Bounds on an excitation energy: 6 electrons in 5 orbitals of acrolein with its H5–C1–C2–C3 dihedral at 80°

Acrolein (C₃H₄O, SMILES C=CC=O, with its heavy atoms numbered from the left), turned about its C1–C2 bond so that the dihedral H5–C1–C2–C3 is 80° (from 0°). Bond lengths in Å: C1–C2 1.33; C2–C3 1.46. We keep 6 electrons in 5 localized RHF/cc-pVDZ orbitals, and freeze the other 24. Filled in the mean field: 1 = σ(C2–C3), 2 = p(O), 3 = π(C1–C2). Empty: 4 = π*(C1–C2), 5 = σ*(C2–C3).
H = Σ h_pq E_pq + ½ Σ (pq|rs) (E_pq E_rs − δ_qr E_ps), where E_pq = a†_p↑ a_q↑ + a†_p↓ a_q↓. It is defined by these rounded integrals, in millihartree, with h_pq = h_qp and (pq|rs) = (qp|rs) = (rs|pq). Any others are small, and are set to zero.
h11 = −2904, h22 = −2241, h33 = −1998, h44 = −1698, h55 = −1873, h12 = −61, h13 = 89, h14 = −44, h15 = 1, h23 = 2, h24 = 9, h25 = 43, h34 = 290, h35 = 4, h45 = 79
(11|11) = 728, (11|22) = 306, (11|33) = 400, (11|44) = 382, (11|55) = 651, (22|22) = 747, (22|33) = 201, (22|44) = 191, (22|55) = 334, (33|33) = 425, (33|44) = 443, (33|55) = 390, (44|44) = 501, (44|55) = 377, (55|55) = 637
(12|12) = 5, (13|13) = 28, (14|14) = 21, (15|15) = 151, (23|23) = 1, (24|24) = 1, (25|25) = 21, (34|34) = 123, (35|35) = 15, (45|45) = 16
(11|12) = −13, (11|13) = −7, (11|14) = 23, (11|15) = −4, (11|23) = −1, (11|24) = −2, (11|25) = −43, (11|34) = −109, (11|35) = 2, (11|45) = 9, (22|12) = 18, (22|13) = −1, (22|14) = 5, (22|15) = −51, (22|24) = −12, (22|25) = 72, (22|34) = −36, (22|35) = 1, (33|12) = −13, (33|13) = −9, (33|14) = 6, (33|15) = 59, (33|23) = 2, (33|24) = 4, (33|25) = −25, (33|34) = −22, (33|35) = −4, (33|45) = 7, (44|12) = −15, (44|13) = −8, (44|14) = 4, (44|15) = 75, (44|23) = 3, (44|24) = 6, (44|25) = −24, (44|34) = 17, (44|35) = −4, (44|45) = 9, (55|12) = −8, (55|13) = −5, (55|14) = 17, (55|15) = −10, (55|23) = −1, (55|24) = −2, (55|25) = −38, (55|34) = −103, (55|35) = 1, (55|45) = 8
(12|14) = −1, (12|15) = −19, (12|24) = −1, (12|25) = 2, (12|34) = 5, (13|14) = −22, (13|15) = 6, (13|23) = −2, (13|24) = 3, (13|35) = 11, (13|45) = −16, (14|15) = −3, (14|23) = 2, (14|24) = −3, (14|25) = −1, (14|34) = −7, (14|35) = −12, (14|45) = 16, (15|23) = −1, (15|24) = 3, (15|25) = −7, (15|34) = −33, (15|35) = 1, (15|45) = 2, (23|34) = 2, (23|35) = −2, (23|45) = 2, (24|25) = −2, (24|34) = 3, (24|35) = 2, (24|45) = −2, (25|34) = 9, (25|45) = −1, (34|45) = −2, (35|45) = −13

How far is the second singlet level above the first, and what is that state made of? Answer with proved bounds. The answer is for this Hamiltonian, not the real molecule. The exact low levels and their states were computed first, by diagonalization. No proof relies on them, but they were used to pose the problem, and help to choose where to start, which bounds to try or keep and when to stop. A ket such as |22ud0⟩ is the normalized, spin-adapted configuration with those occupations n1, n2, …, where u and d are single electrons that raise and lower the running spin by ½ (Condon–Shortley phases, creators in orbital order). Numbers are shown rounded, so 0.00 need not be exactly zero, and bounds are rounded outwards. Any number whose inputs aren't all shown comes from unrounded values, and a list of the lowest or largest may stop within a tie.

Setting up
E₁ ≤ E₂ ≤ … are the levels of H on the 50 singlet configurations of 6 electrons.
Measure energies from ⟨22200|H|22200⟩ = 2h11 + 2h22 + 2h33 + (11|11) + (22|22) + (33|33) + 4(11|22) + 4(11|33) + 4(22|33) − 2(12|12) − 2(13|13) − 2(23|23) = −2·2904 − 2·2241 − 2·1998 + 728 + 747 + 425 + 4·306 + 4·400 + 4·201 − 2·5 − 2·28 − 2 = −8826. The mean field of |22200⟩, F_pq = h_pq + Σ_r n_r [(pq|rr) − ½(pr|rq)], has F11 = −797, F22 = −486, F33 = −400, F44 = 189, F55 = 690, F12 = −80, F13 = 71 and F45 = 116, with the rest at most 2 in size.
The lowest diagonal energies:
  |22200⟩ at 0
  ⟨22ud0|H|22ud0⟩ = F44 − F33 − (33|44) + 2(34|34) = 189 + 400 − 443 + 2·123 = 392 (π → π*)
  ⟨2u2d0|H|2u2d0⟩ = F44 − F22 − (22|44) + 2(24|24) = 189 + 486 − 191 + 2 = 486 (p(O) → π*)

A lower bound on E₄
Bounds on E₃, E₄, E₅ and E₆ were sought with six model spaces from a greedy search, and the one below was picked for a wide gap, favouring fewer states to follow. Gershgorin's theorem, with positive weights w, comes from a square (w_g c_f ± w_f c_g)² in the amplitudes of each two coupled configurations. Outside a chosen model space, it puts H above the diagonal matrix G_f = H_ff − R_f/w_f, with R_f = Σ |H_fg| w_g over the others outside. If the model space has m configurations, then by min-max level m + 1 is at least the lowest row G_f.
Take |22200⟩, |22ud0⟩ and |2u2d0⟩ as the model space. Equal weights give:
  |22020⟩: 578 − (157 to |220ud⟩ + 151 to |02022⟩ + 100 to |u2d20⟩ + 221 to 19 others) = −51
  |u22d0⟩: 646 − (148 to |u2d20⟩ + 101 to |u220d⟩ + 95 to |022ud⟩ + 197 to 24 others) = 105
  |2ud20⟩: 823 − (165.46 to |2udud⟩ + 156.77 to |uud2d⟩ + 151 to |0ud22⟩ + 508.78 to 28 others) = −159.01
The other 44 rows are at least 138. So E₄ ≥ −160. No weights can lift every row above a configuration's second-order energy, the lowest root of t = H_ff − Σ H_fg²/(H_gg − t), since each neighbour g needs w_g ≥ |H_fg| w_f/(H_gg − t). The lowest root, for |22020⟩, is t = 578 − 157²/(969 − t) − 100²/(998 − t) − 151²/(2619 − t) − … = 490. The true limit for weights is 417 (computed), the lowest level outside the model space if every coupling is made negative. To reach a target t, start at w = 1 and keep raising each weight to the first whole number above R_f/(H_ff − t).
Take the target t = 410, which bisection finds to be the highest multiple of 5 that weights of up to 200 reach. 12 rows fall short, the worst needing 629/168 = 3.7 for |22020⟩, 541/236 = 2.3 for |u22d0⟩ and 982/413 = 2.4 for |2ud20⟩. The weights settle at 107 for |22020⟩; 59 for |u22d0⟩; 55 for |u2d20⟩; 51 for |220ud⟩; 36 for |2ud20⟩; 32 for |22u0d⟩ and |u2dud⟩; 2 to 22 for 39 more; 1 elsewhere. For example:
  |22020⟩: 578 − (157·51 to |220ud⟩ + 100.4·55 to |u2d20⟩ + 4287 to 20 others)/107 = 411.5
  |u22d0⟩: 646 − (148·55 to |u2d20⟩ + 101·17 to |u220d⟩ + 3968 to 25 others)/59 = 412
So E₄ ≥ 410.

Trial states for E₁ and E₂
The eigenvalues θ₁ ≤ θ₂ ≤ … of H in a trial space of selected configurations (Ritz values) bound the levels from above. Their unit vectors φ_k, with the largest coefficient positive, have residuals r_k = (H − θ_k)φ_k outside that space. Select |22200⟩, |22ud0⟩ and |2u2d0⟩, and follow three states. Their matrix's lower triangle:
  |22200⟩: 0
  |22ud0⟩: 0, 392
  |2u2d0⟩: 0, 1, 486
Then θ = (0.0, 392.0, 486.0) and |r|² = (43000, 52100, 87500). Here φ₁ = 1.00|22200⟩; φ₂ = 1.00|22ud0⟩ − 0.01|2u2d0⟩; φ₃ = 1.00|2u2d0⟩ + 0.01|22ud0⟩. Lehmann's bound is Temple's for m states at once. If level m + 1 is at least β > θ_m, then levels 1 to m are at least the eigenvalues, in order, of the matrix L_kl = θ_k δ_kl − r_k·r_l/√((β − θ_k)(β − θ_l)). With β = 410, which isn't above θ₃, there's no bound yet.
Large residuals:
  |2u20d⟩: H_ff = 884, r₁ = 0, r₂ = 15, r₃ = 1.00·112 + 0.011·16 = 112
  |202ud⟩: H_ff = 1963, r₁ = −2.8, r₂ = 1.0, r₃ = −1.00·98 = −98
  |u22d0⟩: H_ff = 646, r₁ = 2.8, r₂ = −78, r₃ = 1.00·89 − 0.011·77 = 88
  |uu2dd⟩: H_ff = 1557, r₁ = 6.9, r₂ = −0.23, r₃ = 1.00·137 + 0.011·1.2 = 137
  |ud2ud⟩: H_ff = 1405, r₁ = −2, r₂ = 0.35, r₃ = −1.00·99 − 0.011·0.71 = −99
  |02202⟩: H_ff = 2037, r₁ = 151, r₂ = 0, r₃ = 0
  |02ud2⟩: H_ff = 2431, r₁ = 0, r₂ = 1.00·151 = 151, r₃ = 1.6
  |0u2d2⟩: H_ff = 2478, r₁ = 0, r₂ = −1.6, r₃ = 1.00·151 = 151
Add all but |02202⟩ and |02ud2⟩, the best six of these for the windows on E₁ and E₂. Then θ = (−0.1, 359.2, 404.2) and |r|² = (42900, 33600, 23100). With β = 410, L11 = −0.05 − 42900/410 = −104.7, L22 = 359.24 − 33560/50.76 = −302, L33 = 404.246 − 23104/5.754 = −3611, L12 = −4360/√(410·50.76) = −30, L13 = −3640/√(410·5.754) = −75 and L23 = −12660/√(50.76·5.754) = −741. Its eigenvalues give E₁ ≥ −3780, E₂ ≥ −148 and E₃ ≥ −99. From here, aim for a window of at most 2 on E₂ − E₁.
Large residuals:
  |22u0d⟩: H_ff = 730, r₁ = −0.05, r₂ = 84, r₃ = 61
  |2ud20⟩: H_ff = 823, r₁ = −4.6, r₂ = 29, r₃ = −48
  |20220⟩: H_ff = 1836, r₁ = 1.3, r₂ = −16, r₃ = 30
  |20202⟩: H_ff = 2442, r₁ = 21, r₂ = −16, r₃ = 41
  |u220d⟩: H_ff = 1138, r₁ = −0.45, r₂ = −1.7, r₃ = −49
  |u202d⟩: H_ff = 1718, r₁ = 0.06, r₂ = −44, r₃ = −28
  |uud2d⟩: H_ff = 1902.5, r₁ = 0.37, r₂ = −21, r₃ = 34
  |02202⟩: H_ff = 2037, r₁ = 151, r₂ = 4.0, r₃ = −7.0
  |02ud2⟩: H_ff = 2431, r₁ = −0.14, r₂ = 122, r₃ = 80
This step's goal is to bring the window on E₁ below 0.92. Steps of up to six configurations were tried, but the best of each size falls short of that. Add all but |20220⟩, |u202d⟩ and |02202⟩, the best six of these for the windows on E₁ and E₂. Then θ = (−0.3, 328.5, 384.2) and |r|² = (42400, 9550, 7920). With β = 410, L11 = −0.27 − 42400/410 = −104, L22 = 328.546 − 9550/81.5 = 211, L33 = 384.164 − 7916/25.836 = 77.8, L12 = −5690/√(410·81.5) = −31, L13 = −1290/√(410·25.836) = −13 and L23 = 1444/√(81.5·25.836) = 31.5. Its eigenvalues give E₁ ≥ −108, E₂ ≥ 70 and E₃ ≥ 221.
The largest |r| are 151 on |02202⟩, 123 on |22020⟩ and 52 on |u2d20⟩. Totals above each cut:
  above 50: three configurations, gain 36, 13, 5.6, share 90%, 46%, 38%
  above 30: seven configurations, gain 39, 15, 6.6, share 97%, 73%, 55%
  above 10: 23 configurations, gain 40, 16, 9.2, share 99.95%, 98%, 96%
  above 5: 30 configurations, gain 40, 17, 9.4, share 99.997%, 99.8%, 99.8%
Here the gains are second-order estimates, and the shares are parts of |r|², for each state in turn. This step's goal is to bring the window on E₂ below 0.92. Cuts on |r| at 5, 3, 2 and 1 were tried but passed over, for making a trial state all but exact. Of the others that were tried (100, 50, 30, 20 and 10), none meets the goal, so take the one that adds most. Add all above 10, and then any whose new residuals are above it, which takes the trial space from 15 to 42 configurations. Then θ = (−41.101, 307.956, 374.076) and |r|² = (71.0, 148, 287). With β = 410, L11 = −41.1009 − 71.0/451 = −41.258, L22 = 307.9563 − 148.4/102.04 = 306.502, L33 = 374.076 − 287.2/35.92 = 366.08, L12 = −26.0/√(451·102.04) = −0.12, L13 = −51.9/√(451·35.92) = −0.41 and L23 = 148.6/√(102.04·35.92) = 2.45. Its eigenvalues give E₁ ≥ −41.259, E₂ ≥ 306.40 and E₃ ≥ 366.1.

Result
E₂ lies in [306.4, 307.957] and E₁ lies in [−41.259, −41.1]. So the excitation energy, E₂ − E₁, is between 306.4 + 41.1 = 347.5 and 307.957 + 41.259 = 349.216, or in [9.455, 9.503] eV. Diagonalization gives E₂ − E₁ = 349.02 (computed).

The state of E₂
Here φ₁ = 0.97|22200⟩ − 0.21|22020⟩ − 0.07|02202⟩ − 0.04|u2dud⟩ + …; φ₂ = 0.83|22ud0⟩ + 0.32|u22d0⟩ − 0.27|2u2d0⟩ − 0.23|22020⟩ + …; φ₃ = 0.81|2u2d0⟩ + 0.37|22ud0⟩ − 0.25|u22d0⟩ − 0.21|2u20d⟩ + …. As E₁ ≤ −41.1 and E₃ ≥ 366, every other level is at least 58 from θ₂. The part of φ₂ on those levels is then at most |r| over that distance, so φ₂ is within arcsin(12.2/58.0) = 0.22 radians of the true state. Angles obey the triangle inequality, so in the true state these configurations have the weights:
  |22ud0⟩: cos²(arccos 0.834 ± 0.22), in [0.48, 0.88]
  |u22d0⟩: cos²(arccos 0.318 ± 0.22), in [0.01, 0.27]
  |2u2d0⟩: cos²(arccos 0.273 ± 0.22), in [0.00, 0.23]

A second case: 6 electrons in 5 orbitals of acrolein with its H5–C1–C2–C3 dihedral at 0°

Acrolein (C₃H₄O, SMILES C=CC=O, with its heavy atoms numbered from the left), with its H5–C1–C2–C3 dihedral at 0°. Bond lengths in Å: C1–C2 1.33; C3–O 1.20. We keep 6 electrons in 5 localized RHF/cc-pVDZ orbitals, and freeze the other 24. Filled in the mean field: 1 = π(C3–O), 2 = p(O), 3 = π(C1–C2). Empty: 4 = π*(C1–C2), 5 = π*(C3–O).
Now H has these integrals:
h11 = −2662, h22 = −2776, h33 = −1664, h44 = −1337, h55 = −2088, h13 = −71, h14 = −101, h15 = 323, h34 = 160, h35 = −111, h45 = 100
(11|11) = 583, (11|22) = 585, (11|33) = 213, (11|44) = 209, (11|55) = 517, (22|22) = 751, (22|33) = 192, (22|44) = 191, (22|55) = 485, (33|33) = 438, (33|44) = 454, (33|55) = 257, (44|44) = 502, (44|55) = 249, (55|55) = 552
(12|12) = 27, (13|13) = 7, (14|14) = 8, (15|15) = 149, (25|25) = 13, (34|34) = 129, (35|35) = 21, (45|45) = 10
(11|13) = 14, (11|14) = 41, (11|15) = −97, (11|34) = −37, (11|35) = 45, (11|45) = −12, (22|13) = 5, (22|14) = 44, (22|15) = −157, (22|34) = −36, (22|35) = 38, (22|45) = −18, (33|13) = −10, (33|14) = −20, (33|15) = 40, (33|34) = −12, (33|35) = −38, (33|45) = 17, (44|13) = −14, (44|14) = −25, (44|15) = 35, (44|34) = 4, (44|35) = −44, (44|45) = 16, (55|13) = 25, (55|14) = 29, (55|15) = 5, (55|34) = −48, (55|35) = 52
(12|24) = 3, (12|25) = −17, (13|15) = 16, (13|34) = −14, (13|35) = 9, (14|15) = −17, (14|34) = −12, (14|35) = 7, (15|34) = −5, (15|35) = 7, (15|45) = 17, (34|45) = −27, (35|45) = −4

How far is the third singlet level of one symmetry above the first, and what is that state made of? Answer with proved bounds. Again the exact levels and states were used to pose the problem, and help to choose the symmetry, where to start, which bounds to try or keep and when to stop.

Setting up
Every term of H conserves the parity of n2. E₁ ≤ E₂ ≤ … are the levels of H on the 30 singlet configurations of 6 electrons with n2 even.
Measure energies from ⟨22200|H|22200⟩ = 2h11 + 2h22 + 2h33 + (11|11) + (22|22) + (33|33) + 4(11|22) + 4(11|33) + 4(22|33) − 2(12|12) − 2(13|13) = −2·2662 − 2·2776 − 2·1664 + 583 + 751 + 438 + 4·585 + 4·213 + 4·192 − 2·27 − 2·7 = −8540. The mean field of |22200⟩ has F11 = −517, F22 = −498, F33 = −423, F44 = 234, F55 = 247, F13 = −57 and F45 = 91, with the rest at most 2 in size.
The lowest diagonal energies:
  |22200⟩ at 0
  ⟨22u0d|H|22u0d⟩ = F55 − F33 − (33|55) + 2(35|35) = 247 + 423 − 257 + 2·21 = 455 (π(C1–C2) → π*(C3–O))
  ⟨22ud0|H|22ud0⟩ = F44 − F33 − (33|44) + 2(34|34) = 234 + 423 − 454 + 2·129 = 461 (π(C1–C2) → π*(C1–C2))
  |u220d⟩ at 545, |u22d0⟩ at 558

A lower bound on E₄
A short sum of squares and the bootstrap with a penalty were tried first, without success. Bounds on E₄, E₅, E₆ and E₇ were sought with six model spaces from a greedy search, and the one below was picked for a wide gap, favouring fewer states to follow. Another on E₄ reached β = 400 (computed), but the simpler proof is kept.
Take |22200⟩, |u2dud⟩, |22u0d⟩, |u22d0⟩, |22ud0⟩ and |u220d⟩ as the model space.
Take the target t = 460, the best for the fold below of ten that were tried, each raised by bisection as far as limited weights allow. Six rows fall short, the worst needing 428/236 = 1.8 for |22020⟩, 498/419 = 1.2 for |20202⟩ and 939/688 = 1.4 for |202ud⟩. The weights settle at 3 for |22020⟩; 2 for |220ud⟩, |20202⟩, |02202⟩, |u2d20⟩, |022ud⟩ and |202ud⟩; 1 elsewhere. For example:
  |22020⟩: 696 − (103·2 to |220ud⟩ + 89·2 to |u2d20⟩ + 236 to 8 others)/3 = 489
  |220ud⟩: 752 − (103·3 to |22020⟩ + 81 to |22002⟩ + 132 to 8 others)/2 = 491
Let i and j run over a model space, and on the span of the other configurations let H be at least a diagonal matrix with entries b_f > e. Completing the square in their amplitudes folds them into the effective Hamiltonian M_ij = H_ij − Σ_f H_if H_fj/(b_f − e) (Löwdin's partitioning). As H − e has no more negative eigenvalues than M − e, and M falls as e rises, level k is at least the lesser of e and M's k-th eigenvalue.
Fold into |22200⟩, |u2dud⟩, |22u0d⟩, |u22d0⟩, |22ud0⟩ and |u220d⟩, with b_f = G_f and e = 385. This e is a round value near the best one, which was found numerically. The largest terms:
  |22020⟩: couplings 129, 5, −38, 20, 25, 0; H_ff = 696, b_f − e = 104
  |u2d20⟩: couplings 17, 132, 0, −43, −8, 27; H_ff = 941, b_f − e = 213
  |u2udd⟩: couplings −21, −216, −21, 55, 4.9, −6.1; H_ff = 889.5, b_f − e = 84
  |u2d02⟩: couplings −9.9, 110, 44, 4, −17, 8; H_ff = 828, b_f − e = 196
  |022ud⟩: couplings −24, −81, 0, 132, −16, 4; H_ff = 1062, b_f − e = 357
  |02202⟩: couplings 149, 5, −23, 24, 0, 144; H_ff = 893, b_f − e = 203
  |02ud2⟩: couplings 0, −81, 17, −7, 149, −17; H_ff = 1358, b_f − e = 525
Then:
  M11 = 0 − 129²/104 − 149²/203 − 21²/84 − … = −280
  M22 = 616.5 − 216²/84 − 132²/213 − 110²/196 − … = −182
  M33 = 455 − 129²/635 − 38²/104 − 38²/106 − … = 381
  M44 = 558 − 132²/357 − 55²/84 − 95²/467 − … = 429
  M24 = 93 + 216·55/84 + 81·132/357 + 132·43/213 + … = 274
M's lower triangle:
  |22200⟩: −279.8
  |u2dud⟩: −75.2, −181.9
  |22u0d⟩: 58, −144, 380.7
  |u22d0⟩: −16, 273.5, 30.5, 429
  |22ud0⟩: −29, 28, 72.7, 40, 395.6
  |u220d⟩: −111, −30.6, 61.8, 58.5, 4.8, 385.5
Its lowest eigenvalues are −369, −259, 306, 393 and 491. So E₄ ≥ 385.

Trial states for E₁, E₂ and E₃
Select |22200⟩, |u2dud⟩, |22u0d⟩, |u22d0⟩, |22ud0⟩ and |u220d⟩, and follow three states. Their matrix's lower triangle:
  |22200⟩: 0
  |u2dud⟩: −2, 616.5
  |22u0d⟩: 1.4, −55.86, 455
  |u22d0⟩: −1.4, 92.6, 14, 558
  |22ud0⟩: 2.8, 9.9, 74, 47, 461
  |u220d⟩: 0, 9.2, 46, 69, −10, 545
Then θ = (0.0, 362.44, 443.9) and |r|² = (40900, 27700, 64400). Here φ₁ = 1.00|22200⟩ − 0.01|22ud0⟩ + …; φ₂ = 0.70|22u0d⟩ − 0.63|22ud0⟩ − 0.27|u220d⟩ + 0.14|u2dud⟩ + …; φ₃ = 0.71|u22d0⟩ − 0.47|u2dud⟩ − 0.37|22u0d⟩ − 0.30|u220d⟩ + …. With β = 385, which isn't above θ₃, there's no bound yet.
Large residuals:
  |22020⟩: H_ff = 696, r₁ = 1.00·129 − 0.0062·25 + 0.0018·38 + 0.0027·20 + … = 129, r₂ = −40, r₃ = 19
  |22002⟩: H_ff = 1344, r₁ = 21, r₂ = 0.70·129 + 0.63·5.7 + 0.27·13 − 0.14·7 + … = 96, r₃ = −39
  |u2d20⟩: H_ff = 941, r₁ = 17, r₂ = 11, r₃ = −0.47·132 − 0.71·43 − 0.30·27 + 0.25·8 + … = −98
  |u2udd⟩: H_ff = 889.5, r₁ = −21, r₂ = −40, r₃ = 0.47·216 + 0.71·55 + 0.37·21 + 0.30·6.1 + … = 148
  |u2d02⟩: H_ff = 828, r₁ = −9.6, r₂ = 56, r₃ = −0.47·110 − 0.37·44 + 0.25·17 + 0.71·4 + … = −63
  |02220⟩: H_ff = 1767, r₁ = 7.7, r₂ = −13, r₃ = −0.71·95 + 0.47·7 − 0.0029·8 = −64
  |022ud⟩: H_ff = 1062, r₁ = −24, r₂ = 14, r₃ = 0.71·132 + 0.47·81 + 0.25·16 − 0.30·4 + … = 134
  |02202⟩: H_ff = 893, r₁ = 1.00·149 + 0.0027·24 − 0.00035·144 + 0.0018·23 + … = 149, r₂ = −51, r₃ = −20
  |02ud2⟩: H_ff = 1358, r₁ = −1.2, r₂ = −0.63·149 + 0.70·17 − 0.14·81 + 0.27·17 + … = −90, r₃ = −5.0
Add all but |22020⟩ and |u2d02⟩, the best seven of these for the windows on E₁, E₂ and E₃. Then θ = (−28.9, 324.1, 340.8) and |r|² = (17200, 10400, 3180). With β = 385, L11 = −28.9 − 17230/414 = −71, L22 = 324.1 − 10400/60.9 = 153, L33 = 340.8 − 3180/44.2 = 269, L12 = 2620/√(414·60.9) = 16.5, L13 = −4000/√(414·44.2) = −30 and L23 = 322/√(60.9·44.2) = 6.2. Its eigenvalues give E₁ ≥ −75, E₂ ≥ 154 and E₃ ≥ 271. From here, aim for a window of at most 5 on E₃ − E₁.
Large residuals:
  |22020⟩: H_ff = 696, r₁ = 128, r₂ = −22, r₃ = 26
  |u2d02⟩: H_ff = 828, r₁ = −1.1, r₂ = 80, r₃ = −14
  |u202d⟩: H_ff = 1245, r₁ = 7.4, r₂ = 17, r₃ = 36
  |u20d2⟩: H_ff = 1145, r₁ = −0.35, r₂ = −45, r₃ = −20
  |02022⟩: H_ff = 1597, r₁ = −24, r₂ = −10, r₃ = −19
This step's goal is to bring the window on E₃ below 2.3. Steps of up to five configurations were tried, but the best of each size falls short of that, so settle for a smaller one. Add |22020⟩, |u202d⟩ and |02022⟩, the best three of these for the windows on E₁ and E₃. Then θ = (−52.96, 322.42, 336.61) and |r|² = (633, 8990, 490). With β = 385, L11 = −52.957 − 633/438 = −54.40, L22 = 322.42 − 8990/62.6 = 178.8, L33 = 336.608 − 489.701/48.392 = 326.4885, L12 = 136/√(438·62.6) = 0.82, L13 = 159/√(438·48.392) = 1.1 and L23 = 427.6/√(62.6·48.392) = 7.77. Its eigenvalues give E₁ ≥ −54.41, E₂ ≥ 178 and E₃ ≥ 326.8. Choosing by |r₃| gives θ = (−51.44, 320.02, 337.36), |r|² = (3000, 6690, 1560), E₁ ≥ −58.64, E₃ ≥ 309.30.
The largest |r| are 79 on |u2d02⟩, 43 on |u20d2⟩ and 26 on |220ud⟩. This step's goal is to bring the window on E₃ below 3.3. Of the cuts on |r| that were tried (50, 30 and 10), take the highest that meets the goal. Add all above 30, which takes the trial space from 16 to 18 configurations. Then θ = (−52.99, 307.99, 336.07) and |r|² = (606, 891, 151). With β = 385, L11 = −52.986 − 606/438 = −54.37, L22 = 307.99 − 891/77.0 = 296.4, L33 = 336.07 − 150.6/48.9 = 332.99, L12 = −285/√(438·77.0) = −1.6, L13 = 126/√(438·48.9) = 0.86 and L23 = 79.0/√(77.0·48.9) = 1.3. Its eigenvalues give E₁ ≥ −54.38, E₂ ≥ 296.3 and E₃ ≥ 333.03.

Result
E₃ lies in [333.03, 336.07] and E₁ lies in [−54.38, −52.98]. So the excitation energy, E₃ − E₁, is between 333.03 + 52.98 = 386.01 and 336.07 + 54.38 = 390.45, or in [10.50, 10.63] eV. Diagonalization gives E₃ − E₁ = 389.4 (computed).

The state of E₃
Here φ₁ = 0.96|22200⟩ − 0.18|22020⟩ − 0.17|02202⟩ + 0.05|022ud⟩ + …; φ₂ = 0.59|u2dud⟩ + 0.52|22u0d⟩ − 0.41|u22d0⟩ + 0.28|u2udd⟩ + …; φ₃ = 0.57|22ud0⟩ − 0.46|22u0d⟩ − 0.44|u22d0⟩ + 0.39|u220d⟩ + …. As E₂ ≤ 307.99 and E₄ ≥ 385, every other level is at least 28 from θ₃. The part of φ₃ on those levels is then at most |r| over that distance, so φ₃ is within arcsin(12.3/28.1) = 0.46 radians of the true state. Angles obey the triangle inequality, so in the true state these configurations have the weights:
  |22ud0⟩: cos²(arccos 0.567 ± 0.46), in [0.02, 0.77]
  |22u0d⟩: cos²(arccos 0.458 ± 0.46), in [0.00, 0.65]
  |u22d0⟩: cos²(arccos 0.437 ± 0.46), in [0.00, 0.63]